The best shape of cluster for the t–J–V model on the ruby lattice at n = 5/6

Spin-½ electrons move on an infinite two-dimensional lattice with sites A, B, C, D, E and F in each cell, and the operators c are projected so that no site is doubly occupied. Each cell's bonds, with the far end's cell offset in brackets, are of two types:
  α: A–B, A–F, B–C, C–D, D–E, E–F
  β: A–C(1,0), F–D(1,0), A–E(0,1), B–D(0,1), E–C(1,−1), F–B(1,−1)
Each site has four bonds.

  H = Σ_bonds [−t T_ij + V n_i n_j + J(S_i·S_j − (1/4) n_i n_j)],

with T_ij = Σ_σ (c†_iσ c_jσ + h.c.), n_i = n_i↑ + n_i↓ and S_i the spin at i. Here t = −1, V = 2 and J = 0.4. There are n = 5/6 electrons per site, or 5 per cell, and e is the ground-state energy per site.

Which of these clusters of six sites gives the highest lower bound on e? Sites are named by position, so B10 is site B of cell (1,0).
  (a) A00 B00 C00 A01 E01 F01
  (b) A00 B00 C00 D00 E00 E01
  (c) A00 B00 C00 E01 C10 D10
  (d) A00 B00 F00 E01 F01 C10
  (e) A01 B01 F01 E02 B10 C11
  (f) A00 B00 C00 D01 E01 C10
  (g) A00 B00 D01 E01 B10 C10
  (h) A00 B00 F00 D01 E01 C10
  (i) A01 F01 E02 B10 C11 D11

Bounds are rounded outwards (lower ones down, upper ones up). Gaps come from the printed numbers.

Averaging a ground state over the lattice's symmetries keeps its energy and gives equivalent terms equal means. All sites are equivalent. So if a cluster operator h has the same total coefficient, for each type of term, as one cell of H − μ Σ n_i, then 6e − 5μ = ⟨h⟩, which is at least the lowest level λ of h over all sectors of particle number and Sᶻ. Each bound has its own best μ, and a cluster's means refer to a mixture of the lowest states of h with the right density. A cell has six α bonds and six β bonds, so with the sites numbered as listed, equal weights are:
cluster | bonds | shape | weight of a bond (α, β) | of a site
(a) | α 12 23 46 56, β 15 | path | 3/2, 6 | 1
(b) | α 12 23 34 45, β 16 | path | 3/2, 6 | 1
(c) | α 12 23 56, β 14 15 45 | triangle, three dangling sites | 2, 2 | 1
(d) | α 12 13 45, β 14 16 46 | triangle, three dangling sites | 2, 2 | 1
(e) | α 12 13, β 14 16 35 46 | triangle, three dangling sites | 3, 3/2 | 1
(f) | α 12 23 45, β 15 16 24 56 | triangle, 4-ring, one dangling site | 2, 3/2 | 1
(g) | α 12 34 56, β 14 16 23 46 | triangle, 4-ring, one dangling site | 2, 3/2 | 1
(h) | α 12 13 45, β 15 16 24 56 | triangle, 4-ring, one dangling site | 2, 3/2 | 1
(i) | α 12 56, β 13 15 24 26 35 46 | two triangles, 4-ring | 3, 1 | 1

Upper bounds come from trial states. Uncorrelated sites, filled at random, have energy 95/36. A Fermi sea with one fixed spin direction on each site in a tripled cell (hardly any net spin, densities that differ by up to 0.43 on equivalent sites) gives e ≤ 2.1210. Separate strips holding 11/12 of the bonds, in matrix-product states of bond dimension 120, give e ≤ 2.0008. A gap is the distance from a lower bound to 2.0008, relative to the energy 95/36 − 2.0008 ≈ 0.6381 gained over the uncorrelated sites.

Each bound is at its best μ. N lists the particle numbers in one optimal mixture, with uncertified probabilities.
cluster | equal weights | optimized weights | gap | N | seconds
(a) | 0.2371 | 1.6032 | 62% | 5 | 0.1
(b) | 0.4506 | 1.5820 | 66% | 5 | 0.3
(c) | 1.1819 | 1.7174 | 44% | 5 | 0.3
(d) | 0.8361 | 1.7551 | 39% | 5 | 0.2
(e) | 0.4934 | 1.7569 | 38% | 5 | 0.2
(f) | 1.4756 | 1.7930 | 33% | 5 | 0.2
(g) | 1.5069 | 1.7613 | 38% | 5 | 0.1
(h) | 1.1695 | 1.7994 | 32% | 5 | 0.4
(i) | 1.4021 | 1.7562 | 38% | 5 | 0.1

Cluster (h) is best after optimization, while with equal weights (g) is best. More bonds do not settle it: (i) has 8, against 7 in (h). Reweighting helps (a) most, by 1.3661.

The weights of (b), at μ = 10.63, round to
  h = 0.87 T_12 + 3.17 T_23 + 1.41 T_34 + 0.55 T_45 + 6 T_16 + 1.93 S_1·S_2 + 0.46 S_2·S_3 − 0.05 S_3·S_4 + 0.06 S_4·S_5 + 2.4 S_1·S_6 + 0.59 n_1 n_2 + 3.39 n_2 n_3 + 1.62 n_3 n_4 + 5.8 n_4 n_5 + 11.4 n_1 n_6 − 16.29 n_1 − 7.03 n_2 − 9.04 n_3 − 9.13 n_4 − 6.12 n_5 − 16.17 n_6.
With 0, 1, 2, … electrons the lowest levels are about 0.00, −22.26, −34.23, −42.29, −43.51, −43.658, −43.49. The proved minimum gives e ≥ [−43.6576 + 10.63 × 5]/6 ≥ 1.5820.

The weights of (f), at μ = 9.7, round to
  h = 2.52 T_12 + 1.21 T_23 + 2.27 T_45 + 2.36 T_15 + 0.91 T_16 + 2.33 T_24 + 0.4 T_56 + 1.37 S_1·S_2 + 0.74 S_2·S_3 + 0.29 S_4·S_5 + 1.04 S_1·S_5 + 0.29 S_1·S_6 + 0.8 S_2·S_4 + 0.27 S_5·S_6 + 1.03 n_1 n_2 + 6.01 n_2 n_3 + 4.36 n_4 n_5 + 0.63 n_1 n_5 + 5.03 n_1 n_6 + 2.2 n_2 n_4 + 3.54 n_5 n_6 − 9.79 n_1 − 12.57 n_2 − 6.25 n_3 − 9.27 n_4 − 11.46 n_5 − 8.86 n_6.
The levels are about 0.00, −15.83, −28.48, −35.49, −37.60, −37.743, −37.29. The proved minimum gives e ≥ [−37.7433 + 9.7 × 5]/6 ≥ 1.7927. A separate certificate, not shown, has less rounded coefficients, and its own minimum over all particle numbers gives 1.7930.

For (h), at μ = 9.71, h is the sum over rows of the coefficient times the average of the operators.
operators | equal share | mean at equal shares (uncertified) | optimized coefficient, rounded
T_ij on α bonds, total 6:
  T_12 | 1/3 | −0.41 | 2.54
  T_13 | 1/3 | −0.31 | 1.38
  T_45 | 1/3 | −0.02 | 2.08
T_ij on β bonds, total 6:
  T_15 | 1/4 | −0.43 | 2.52
  T_16 | 1/4 | −0.25 | 1.11
  T_24 | 1/4 | −0.01 | 1.86
  T_56 | 1/4 | 0.02 | 0.51
S_i·S_j on α bonds, total 2.4:
  S_1·S_2 | 1/3 | −0.003 | 1.31
  S_1·S_3 | 1/3 | −0.01 | 0.77
  S_4·S_5 | 1/3 | −0.41 | 0.32
n_i n_j on α bonds, total 11.4:
  n_1 n_2 | 1/3 | 0.11 | 2.4
  n_1 n_3 | 1/3 | 0.13 | 5.95
  n_4 n_5 | 1/3 | 0.94 | 3.05
S_i·S_j on β bonds, total 2.4:
  S_1·S_5 | 1/4 | 0.001 | 1.31
  S_1·S_6 | 1/4 | −0.04 | 0.66
  S_2·S_4 | 1/4 | −0.52 | 0.43
  S_5·S_6 | 1/4 | −0.51 | 0
n_i n_j on β bonds, total 11.4:
  n_1 n_5 | 1/4 | 0.10 | 0.07
  n_1 n_6 | 1/4 | 0.14 | 3.57
  n_2 n_4 | 1/4 | 0.95 | 3.89
  n_5 n_6 | 1/4 | 0.92 | 3.87
n_i, total −58.26:
  n_1 | 1/6 | 0.16 | −16.46
  n_2 | 1/6 | 0.95 | −8.51
  n_3 | 1/6 | 0.97 | −6.23
  n_4 | 1/6 | 1.00 | −9.06
  n_5 | 1/6 | 0.94 | −10.02
  n_6 | 1/6 | 0.98 | −7.98
The levels are about 0.00, −18.28, −30.28, −36.21, −37.37, −37.754, −37.35. The proved minimum gives e ≥ [−37.7537 + 9.71 × 5]/6 ≥ 1.7993. A separate certificate with less rounded coefficients gives 1.7994. Equal weights let ⟨n_2 n_4⟩ exceed ⟨n_1 n_5⟩ by 0.85, and the optimum brings both to about 0.67.

The gap 0.2014 of (h) splits among the terms of H by the difference of their uncertified means:
term | coefficient per site | mean in the bound | in the best trial state | part of the gap
T_ij on α bonds | 1 | −0.3038 | −0.1866 | 0.117
T_ij on β bonds | 1 | −0.2805 | −0.2612 | 0.019
S_i·S_j on α bonds | 0.4 | −0.2552 | −0.1833 | 0.029
n_i n_j on α bonds | 1.9 | 0.6667 | 0.6760 | 0.018
S_i·S_j on β bonds | 0.4 | −0.1187 | −0.0911 | 0.011
n_i n_j on β bonds | 1.9 | 0.6667 | 0.6705 | 0.007

Two shapes can share H, each adding its own λ. Pairing (h) with (i) gives 1.7997, and pairing it with (a), (b), (c), (d), (e), (f) or (g) gains nothing at this precision.

Result: 1.7997 ≤ e ≤ 2.0008, a gap of 32%. The lower bound comes from pairing (h) with (i), by a separate certificate that is not shown. The best mean-field energy found, 2.1210, is too high by 0.1202 to 0.3213.

With J and V tripled, the optimized bounds become (a) 6.1299, (b) 6.0721, (c) 6.4215, (d) 6.5152, (e) 6.5068, (f) 6.4949, (g) 6.4072, (h) 6.5354 and (i) 6.3972, so the lead is unchanged.